A one-dimensional mixture of three Bose gases and one Fermi gas with contact repulsion

Spinless particles fill an infinite line, with ħ = 1, total density 1 and pair potentials λc δ(x − x′). We bound the ground-state energy per particle, E, at λ = 0.05, 0.2, 0.5 and 5.

Species | Density | Mass | c with A | c with B | c with C | c with D
A (boson) | 0.5 | 1 | 6 | 5 | 2 | 5
B (boson) | 0.2 | 1 | 5 | 5 | 2 | 2
C (boson) | 0.2 | 1 | 2 | 2 | 2 | 1
D (fermion) | 0.1 | 1 | 5 | 2 | 1 | –

Bounds on E and e(γ) are rounded outwards (lower ones down, upper ones up). Gaps come from the printed numbers.

A Lieb–Liniger gas of density n, inverse mass μ and coupling g has the energy density μn³e(γ)/2, with γ = g/(μn). Here e rises from γ at weak coupling to π²/3, and is enclosed from its integral equation, at the unrounded γ. The lowest state of any symmetry is bosonic, so this is a lower bound for any set of species that share μ and g. Split H into such pieces, where the μ's of those that hold a species add to at most its 1/mass, and the g's of those that hold a pair to at most its λc. The pieces' energies add to a lower bound. Like fermions never meet, so their coupling counts as ∞.

λ | Piece | n | μ | g | γ | e(γ) ≥ | Energy
0.05 | ABCD | 1 | 0.21 | 0.05 | 0.238 | 0.1924 | 0.02020
0.05 | ABC | 0.9 | 0.2 | 0.05 | 0.278 | 0.2206 | 0.01608
0.05 | ABD | 0.8 | 0.16 | 0.05 | 0.391 | 0.2968 | 0.01216
0.05 | AB | 0.7 | 0.32 | 0.1 | 0.446 | 0.3326 | 0.01825
0.05 | AD | 0.6 | 0.11 | 0.05 | 0.758 | 0.5143 | 0.00611
0.05 | D | 0.1 | 0.52 | ∞ | ∞ | 3.289 | 0.00086
So E ≥ 0.0736. Unused coupling: AD 0.1.
0.2 | ABCD | 1 | 0.23 | 0.2 | 0.870 | 0.5735 | 0.0660
0.2 | ABC | 0.9 | 0.2 | 0.2 | 1.11 | 0.6923 | 0.0505
0.2 | ABD | 0.8 | 0.17 | 0.2 | 1.47 | 0.8502 | 0.0370
0.2 | AB | 0.7 | 0.28 | 0.4 | 2.04 | 1.064 | 0.0511
0.2 | AD | 0.6 | 0.11 | 0.2 | 3.03 | 1.359 | 0.0161
0.2 | D | 0.1 | 0.49 | ∞ | ∞ | 3.289 | 0.0008
So E ≥ 0.221. Unused coupling: AD 0.4.
0.5 | ABCD | 1 | 0.25 | 0.5 | 2.00 | 1.050 | 0.1313
0.5 | ABC | 0.9 | 0.22 | 0.5 | 2.53 | 1.219 | 0.0978
0.5 | ABD | 0.8 | 0.18 | 0.5 | 3.47 | 1.468 | 0.0676
0.5 | AB | 0.7 | 0.27 | 1 | 5.29 | 1.815 | 0.0840
0.5 | AD | 0.6 | 0.08 | 0.5 | 10.4 | 2.339 | 0.0202
0.5 | D | 0.1 | 0.49 | ∞ | ∞ | 3.289 | 0.0008
So E ≥ 0.401. Unused coupling: AD 1.
5 | ABCD | 1 | 0.55 | 5 | 9.09 | 2.242 | 0.6166
5 | ABC | 0.9 | 0.35 | 5 | 15.9 | 2.604 | 0.3322
5 | ABD | 0.8 | 0.1 | 5 | 62.5 | 3.089 | 0.0791
5 | D | 0.1 | 0.35 | ∞ | ∞ | 3.289 | 0.0006
So E ≥ 1.028. Unused coupling: AA 15, AB 10, AD 15, BB 10.

From above, a group of species shares one Lieb–Liniger wavefunction, with μ averaged over its particles and g over its pairs. Groups that overlap are independent, and add the mean field λc n n′ for each two of their species. Separate domains divide the line; n is then the density inside one, and its energy is weighted by its share.

λ | Group | Domain (share) | n | μ | g | γ | e(γ) ≤ | Energy
0.05 | AB | 1 (1) | 0.7 | 1 | 27/98 | 0.394 | 0.2988 | 0.05124
0.05 | C | 1 (1) | 0.2 | 1 | 0.1 | 0.500 | 0.3660 | 0.00146
0.05 | D | 1 (1) | 0.1 | 1 | ∞ | ∞ | 3.290 | 0.00165
Mean field adds 0.02950, so E ≤ 0.0839.
0.2 | A | 1 (0.58) | 25/29 | 1 | 1.2 | 1.39 | 0.8175 | 0.1519
0.2 | BC | 2 (0.42) | 20/21 | 1 | 0.55 | 0.578 | 0.4127 | 0.0749
0.2 | D | 2 (0.42) | 5/21 | 1 | ∞ | ∞ | 3.290 | 0.0093
Mean field adds 0.0286, so E ≤ 0.265.
0.5 | A | 1 (0.58) | 25/29 | 1 | 3 | 3.48 | 1.471 | 0.2733
0.5 | BC | 2 (0.42) | 20/21 | 1 | 1.375 | 1.44 | 0.8393 | 0.1523
0.5 | D | 2 (0.42) | 5/21 | 1 | ∞ | ∞ | 3.290 | 0.0093
Mean field adds 0.0714, so E ≤ 0.507.
5 | A | 1 (0.51) | 50/51 | 1 | 30 | 30.6 | 2.901 | 0.6971
5 | BC | 2 (0.38) | 20/19 | 1 | 13.75 | 13.1 | 2.489 | 0.5516
5 | D | 3 (0.11) | 10/11 | 1 | ∞ | ∞ | 3.290 | 0.1360
So E ≤ 1.385.

Method | λ = 0.05 | λ = 0.2 | λ = 0.5 | λ = 5
E ≥, pieces of one species (0.03 s per λ) | 0.0327 | 0.086 | 0.138 | 0.219
E ≥, pieces of up to two species (0.09 s) | 0.0583 | 0.168 | 0.294 | 0.553
E ≥, pieces of up to three species (0.1 s) | 0.0727 | 0.218 | 0.391 | 0.897
E ≥, pieces of up to four species (0.2 s) | 0.0736 | 0.221 | 0.401 | 1.028
E ≤, all independent | 0.0873 | 0.305 | 0.684 | 5.670
E ≤, one group | 1.6450 | 1.645 | 1.645 | 1.645
E ≤, all apart | 0.1295 | 0.351 | 0.622 | 1.392
E ≤, best grouping | 0.0839 | 0.265 | 0.507 | 1.385
best gap/upper bound | 12% | 17% | 21% | 26%